A Delsarte–Yudin test of 2 mutually unbiased bases in dimension 7 as a ground state of exp(−r²) on ℂP⁶

N = 14 pure states of a system with 7 levels act as classical particles. Unit vectors x and y have the distance r = √(1 − |⟨x,y⟩|²). The energy E sums exp(−r²) over all 91 pairs, and E₀ is its minimum. The candidate is 2 of the 8 mutually unbiased bases that are known to exist here.

Bounds are rounded outwards (lower ones down, upper ones up). Unlike other decimals, differences from a bound (also as percentages) use its printed value.

A vector is orthogonal to the 6 others of its basis, and has squared overlap 1/7 with the 7 in other bases.

With t = |⟨x,y⟩|², a pair has f(t) = exp(t − 1). The zonal polynomials of ℂP⁶ are P₁ = (7t − 1)/6, P₂ = (36t² − 16t + 1)/21, P₃ = (165t³ − 135t² + 27t − 1)/56, … Decimals are calculated from unrounded values, and then rounded.
t | partners n | f | P₁ | P₂ | P₃
0 | 6 | 0.3678794 | −1/6 | 1/21 | −1/56
1/7 | 7 | 0.4243728 | 0 | −9/343 | 25/2401
So E/N = ½ Σ n f = 2.588943. The candidate's structure factors S_k = 1 + Σ n P_k are S₁ = 0, S₂ = 54/49, S₃ = 1325/1372, so it's a 1-design. Any configuration's S_k are sums of squares, and for h = Σ c_k P_k,
2E/N = 14c₀ − h(1) + Σ n (f − h) + Σ_(k≥1) c_k S_k.
A bound needs h ≤ f and c₁, c₂, … ≥ 0.

Interpolating f at its own 0, 1/7, 1/7 gives Newton coefficients 0.3678794, 0.3954538, 0.2024331, and h = 0.4274713 + 0.3912901 P₁ + 0.118086 P₂. It proves E₀/N ≥ 2.52387, and misses the candidate by (c₂S₂)/2 ≈ 0.0651.

With S₁ = 0 the 13 partners have the mean t = 1/13, so Jensen's inequality suggests a tangent there. At t = 1/13, f = 0.3972947 and f′ = 0.3972947, so the tangent is h = 0.42349 + 0.3405383 P₁. The slack f − h = (t − 1/13)² f⁽²⁾(ξ)/2 is nonnegative, like every derivative of f. Hence E₀/N ≥ (14c₀ − h(1))/2 ≈ (14 × 0.42349 − 0.7640283)/2, and
2.58241 ≤ E₀/N ≤ 2.58895.

These bounds differ by 0.00654, which is 3.4% of the 0.192 saved over random positions. Of the slack, 52.7% comes from t = 0 and 47.3% from t = 1/7. The candidate is not a ground state: numerical descent reaches a verified E/N ≤ 2.58242, which is below the candidate's E/N by 0.00652, or over 99% of the gap. So 2.58241 ≤ E₀/N ≤ 2.58242.